The saturation field of a Heisenberg magnet on an infinite decorated chain of three sites per cell

Site i has spin sᵢ and spin vector Sᵢ (ħ = 1). H is the sum of h over all shifts of the site numbers by multiples of 3. When −BΣᵢ Sᵢᶻ is added, the fully polarized state is a ground state exactly when B ≥ B*. Enclose B* for
  (a) h = S₁·S₂ + S₁·S₃ + S₂·S₆ + S₃·S₄ + S₃·S₅ + S₃·S₆, with all spins 1/2
  (b) h = S₁·S₂ + S₁·S₃ + S₂·S₆ + S₃·S₄ + S₃·S₅ + S₃·S₆, with all spins 1
  (c) h = 2S₁·S₂ + 2S₁·S₃ + 2S₂·S₆ + S₃·S₄ + S₃·S₅ + 3S₃·S₆, with spin 3/2 on sites 1 and 2; 2 on site 3
  (d) h = 4S₁·S₂ + 3S₁·S₃ + 3S₂·S₆ + 3S₃·S₄ + 2S₃·S₅ + 4S₃·S₆, with all spins 1/2

Bounds are rounded outwards (lower ones down, upper ones up). Percentages come from the rounded numbers as printed.

(a) Put nᵢ = sᵢ − Sᵢᶻ ≥ 0 and let J be the couplings. Counted from the polarized state, the energy is Σ Jnᵢnⱼ + Σ (B − Σⱼ Jsⱼ)nᵢ plus the transverse exchange. With |A|² = A†A, that exchange is the cross part of W/2, where
  W = (1/4)|4S₁⁺ + S₂⁺|² + (1/4)|2S₂⁺ + S₆⁺|² + (1/6)|3S₂⁺ + S₆⁺|² + (1/3)|S₃⁺ + 3S₅⁺|² + |S₃⁺ + S₄⁺ + S₆⁺|² + translates.
The rest of W is Σ κᵢSᵢ⁻Sᵢ⁺, and Sᵢ⁻Sᵢ⁺ = nᵢ(2sᵢ + 1 − nᵢ) ≤ 2sᵢnᵢ. Both W and Σ Jnᵢnⱼ are nonnegative and can be dropped. So no number of flips lowers the energy once B ≥ Σⱼ Jsⱼ + κᵢsᵢ at every site:
site | Σⱼ Jsⱼ | κᵢ | field
1 | 3/2 | 4 + 1 = 5 | 4
2 | 3/2 | 1/4 + 1 + 3/2 + 3 = 23/4 | 35/8
3 | 3 | 1/4 + 1/6 + 1/3 + 1 + 1 = 11/4 | 35/8
So B* ≤ 35/8.

One magnon, made by Σ uᵢSᵢ⁻, lowers the energy if B < Σ Jsᵢsⱼ(uᵢ − uⱼ)²/Σ sᵢuᵢ². With u = (0, 1, 3), changing sign from cell to cell,
  B* ≥ [(1/4)·1² + (1/2)·3² + (1/2)·4² + (1/4)·6²]/[(1/2)·1² + (1/2)·3²] = 4.35.

Hence 4.35 ≤ B* ≤ 4.375, a gap of 0.57% of the lower bound.

(b) Now
  W = (1/4)|4S₁⁺ + S₂⁺|² + (1/4)|2S₂⁺ + S₆⁺|² + (1/6)|3S₂⁺ + S₆⁺|² + (1/3)|S₃⁺ + 3S₅⁺|² + |S₃⁺ + S₄⁺ + S₆⁺|² + translates.
It is enough that B reach these fields:
site | Σⱼ Jsⱼ | κᵢ | field
1 | 3 | 4 + 1 = 5 | 8
2 | 3 | 1/4 + 1 + 3/2 + 3 = 23/4 | 35/4
3 | 6 | 1/4 + 1/6 + 1/3 + 1 + 1 = 11/4 | 35/4
So B* ≤ 35/4.

With u = (0, 1, 3), changing sign from cell to cell,
  B* ≥ [1² + 2·3² + 2·4² + 6²]/[1² + 3²] = 87/10 = 8.7.

Hence 8.7 ≤ B* ≤ 8.75, a gap of 0.57% of the lower bound.

(c) Now
  W = 2|S₁⁺ + S₂⁺|² + (1/4)|4S₁⁺ + S₃⁺|² + (1/2)|4S₂⁺ + S₆⁺|² + (1/4)|S₃⁺ + 4S₅⁺|² + 2|S₃⁺ + S₆⁺|² + |S₃⁺ + S₄⁺ + S₆⁺|² + translates.
It is enough that B reach these fields:
site | Σⱼ Jsⱼ | κᵢ | field
1 | 9 | 2 + 4 + 1 = 7 | 39/2
2 | 9 | 2 + 8 + 4 = 14 | 30
3 | 21 | 1/4 + 1/2 + 1/4 + 2 + 2 + 1 + 1 = 7 | 35
So B* ≤ 35.

With u = (−1, 2, 8), changing sign from cell to cell,
  B* ≥ [(9/2)·3² + 6·9² + 9·10² + 3·7² + 12·16²]/[(3/2)·1² + (3/2)·2² + 2·8²] = 9291/271 ≥ 34.2841.

Hence 34.2841 ≤ B* ≤ 35, a gap of 2.1% of the lower bound.

(d) Now
  W = |4S₁⁺ + S₂⁺|² + (3/4)|4S₂⁺ + S₆⁺|² + (7/13)|S₃⁺ + 3S₅⁺|² + (5/52)|S₃⁺ + 4S₅⁺|² + (17/13)|S₃⁺ + S₄⁺ + S₆⁺|² + (2/13)|2S₃⁺ + S₄⁺ + 2S₆⁺|² + (3/13)|3S₃⁺ + 2S₄⁺ + 3S₆⁺|² + translates.
It is enough that B reach these fields:
site | Σⱼ Jsⱼ | κᵢ | field
1 | 5 | 16 + 17/13 + 2/13 + 12/13 = 239/13 | 369/26
2 | 9/2 | 1 + 12 + 63/13 + 20/13 = 252/13 | 369/26
3 | 19/2 | 3/4 + 7/13 + 5/52 + 17/13 + 17/13 + 8/13 + 8/13 + 27/13 + 27/13 = 122/13 | 369/26
So B* ≤ 369/26.

With u = (0, 1, 4), changing sign from cell to cell,
  B* ≥ [1² + (3/2)·4² + (5/4)·5² + 8²]/[(1/2)·1² + (1/2)·4²] = 481/34 ≥ 14.1470.

Hence 14.1470 ≤ B* ≤ 14.1924, a gap of 0.32% of the lower bound.